Delsarte–Yudin and Cohn–Woo three-point bounds for 40 particles on the sphere S³ with the Riesz repulsion 1/r⁶

N = 40 classical particles lie on the unit sphere in ℝ⁴, and r is the chord between two. The energy E sums 1/r⁶ over all 780 pairs, and E₀ is its minimum.

Bounds are rounded outwards (lower ones down, upper ones up). The percentages that pairs and triples leave or close come from the printed bounds.

With t = x·y = 1 − r²/2, a pair has f(t) = 1/(2 − 2t)³. The zonal polynomials of S³ are P₁ = t, P₂ = (4t² − 1)/3, P₃ = 2t³ − t, P₄ = (16t⁴ − 12t² + 1)/5, P₅ = (16t⁵ − 16t³ + 3t)/3, P₆ = (64t⁶ − 80t⁴ + 24t² − 1)/7, P₇ = 16t⁷ − 24t⁵ + 10t³ − t, … By the addition theorem, each structure factor S_k = 1 + (1/20) Σ_pairs P_k(t) is a sum of squares. For h = Σ c_k P_k,
E = 800 c₀ − 20 h(1) + Σ_pairs (f − h) + 20 Σ_(k≥1) c_k S_k,
so E₀ ≥ 800 c₀ − 20 h(1) if h ≤ f and c₁, c₂, … ≥ 0.

Where should h touch f? The uniform moments are ⟨t^j⟩ = 0, 1/4, 0, 1/8, 0, 5/64, 0, … If S₁ to S_m vanished, a particle's 39 partners would have Σ t^j = 40⟨t^j⟩ − 1 = −1, 9, −1, 4, −1, 17/8, −1, … up to j = m. Rule m, the Gauss or Radau quadrature for these sums, puts w partners at each root t of a polynomial. As f's derivatives are nonnegative, its Hermite interpolant there is an h ≤ f. Each has c_k ≥ 0, and proves E₀ ≥ 20 Σ w f. The last column is the rule's own 1 + Σ w P_(m+1)(t), which no real configuration can make negative. All entries are calculated from the unrounded t and w.
m | polynomial | t (w) | f(t) | lower bound | S_(m+1)
1 | 39t + 1 | −1/39 (39) | 0.1159 | 90 | −12
2 | (t + 1)(19t − 4) | −1 (7.61), 4/19 (31.39) | 0.01563, 0.2540 | 161 | −13
3 | 35t² + 3t − 8 | −0.523 (18.8), 0.437 (20.2) | 0.03539, 0.7010 | 296 | −5.9
4 | (t + 1)(24t² − 5t − 4) | −1 (2.6), −0.317 (20.8), 0.525 (15.6) | 0.01563, 0.05470, 1.170 | 388 | −5.6
5 | 26t³ + 6t² − 11t − 1 | −0.735 (8.69), −0.088 (18.47), 0.593 (11.84) | 0.02393, 0.09698, 1.849 | 477.9 | −2.2
6 | (t + 1)(8t³ − 3t) | −1 (1), −0.612 (10.67), 0 (16.67), 0.612 (10.67) | 0.01563, 0.02982, 0.1250, 2.146 | 506.1 | 0
The rule for m = 7 is the same. Rule 6 has S₈ = 6.7, S₉ = 0, S₁₀ = −0.91, S₁₁ = 0, S₁₂ = 1.9. Imposing S_k ≥ 0 up to k = 22 gives 510.0.

For an explicit h of degree 6, round the nodes to −1, −0.6, −0.6, 0, 0, 0.6, 0.6 (doubled where h is tangent). Calculated unrounded and shown to 4 decimals, f's divided differences are
order 0: 0.0156, 0.0305, 0.0305, 0.125, 0.125, 1.9531, 1.9531
order 1: 0.0372, 0.0572, 0.1575, 0.375, 3.0469, 14.6484
order 2: 0.05, 0.1671, 0.3625, 4.4531, 19.3359
order 3: 0.1171, 0.3258, 3.4088, 24.8047
order 4: 0.2087, 2.5692, 17.8299
order 5: 1.4753, 12.7172
order 6: 7.0262
h = 0.0156 + 0.0372(t + 1) + 0.05(t + 1)(t + 0.6) + 0.1171(t + 1)(t + 0.6)² + 0.2087(t + 1)(t + 0.6)²t + 1.4753(t + 1)(t + 0.6)²t² + 7.0262(t + 1)(t + 0.6)²t²(t − 0.6)
= 0.125 + 0.375t − 0.3534t² − 1.1694t³ + 5.1407t⁴ + 12.7172t⁵ + 7.0262t⁶
= 1.2282 + 3.7644 P₁ + 5.5908 P₂ + 5.7739 P₃ + 4.3511 P₄ + 2.3845 P₅ + 0.7685 P₆.
Here f − h = (t + 1)(t + 0.6)²t²(t − 0.6)² f⁽⁷⁾(ξ)/5040 ≥ 0, h(1) = 23.861 and E₀ ≥ 505.

Could real particles follow rule 6? Call its shells A, B, C, D. The polynomials ℓ_a = Σ ℓ_ak P_k that are 1 on shell a and 0 on the others are −0.2 P₁ − 0.8 P₃, 0.3333 − 0.3865 P₁ + P₂ + 1.7199 P₃, 0.3333 − 0.3333 P₁ − 2 P₂ − 1.3333 P₃, 0.3333 + 0.9199 P₁ + P₂ + 0.4135 P₃. Sums of their products would be uniform averages, so a pair in shell c, at t, would carry 40 Σ ℓ_ak ℓ_bk P_k(t)/n_k − ℓ_a(1)δ_bc − ℓ_b(1)δ_ac triangles with the other sides a and b, where n_k = 1, 4, 9, 16 counts harmonics. The table uses the unrounded t and ℓ, and takes each triangle on one of its sides.
ab on c | Gram determinant | count
AA on A | −4 | 0
AB on A | −2.6 | 0
AC on A | −1 | 0
AD on A | −0.15 | 0
BB on A | −1.5 | 0
BC on A | −0.375 | 0
BD on A | 0 | 10.667
CC on A | 0 | 16.667
CD on A | −0.375 | 0
DD on A | −1.5 | 0
BB on B | −0.584 | 0.069
BC on B | 0.25 | 4.63
BD on B | 0.334 | 4.968
CC on B | 0.625 | 7.407
CD on B | 0.25 | 4.63
DD on B | −0.584 | 0.069
CC on C | 1 | 5.185
CD on C | 0.625 | 4.741
DD on C | 0.25 | 2.963
DD on D | 0.334 | 4.968
The count is positive, although a negative determinant forbids the triangle, for BB on B and DD on B.

For three distinct particles x, y, z let u = x·y, v = x·z, p = y·z − uv and q = (1 − u²)(1 − v²). The zonal polynomials of the azimuths about x become Q₀ = 1, Q₁ = p, Q₂ = (3p² − q)/2, Q₃ = (5p³ − 3pq)/2, Q₄ = (35p⁴ − 30p²q + 3q²)/8, Q₅ = (63p⁵ − 70p³q + 15pq²)/8, … Averaged over triples, M_k[i, j] = 38⟨u^i v^j Q_k⟩ + ⟨u^(i+j) (1 − u²)^k⟩ is positive semidefinite, by the same addition theorem, and the Gram determinant requires q ≥ p². A semidefinite program adds this up to total degree D, and interval arithmetic verifies its bound.
D | moments | nearest shells t (w) with w > 0.06, uncertified | lower bound | seconds
12 | 101 | −1 (1), −0.63 (9.8), −0.15 (6.3), 0.06 (11.4), 0.62 (10.4) | no gain | 4.1
14 | 146 | …, −0.27 (1.6), −0.07 (8.4), 0.09 (7.9), 0.48 (0.1), 0.62 (10.3) | 511.3 | 4.2
16 | 203 | …, −0.15 (7.3), 0.08 (9.6), 0.21 (1), 0.62 (10), 0.66 (0.2) | 514.8 | 15

The best of 1000 numerical descents has, numerically, 4 kinds of site (12 + 12 + 8 + 8), with t from −1 to 0.666. Its verified energy gives 514.8 ≤ E₀ ≤ 534.7. Pairs alone leave 4.6% of the upper bound. Triples close 0% of that at D = 12, 5.3% at D = 14 and 19.4% at D = 16, leaving 3.7%.

At D = 16 the gain over pairs (uncertified) falls to 65% without M₁, 86% without M₂, 68% without M₃, 76% without M₄ and 90% without M₅. It stays above 95% without any one of q ≥ p² and M₀. These tests don't cover the other constraints. S₁ to S₁₀ are 0, 0.00029, 0, 0.00027, 0, 0.058, 0.61, 5.1, 0.50, 0.14 in the relaxed optimum (where 0 means under 10⁻⁴) and 0, 0.0030, 0.00091, 0.021, 0.039, 0.051, 1.2, 3.9, 0.77, 0.54 in the trial. On the trial, the certificate's slack comes from penalized triangles (64%), M₄ (11%), M₃ (6%) and smaller terms (19%). No pair's slack can exceed the gap, so interval bounds on it show that a ground state has every r ≥ 0.5.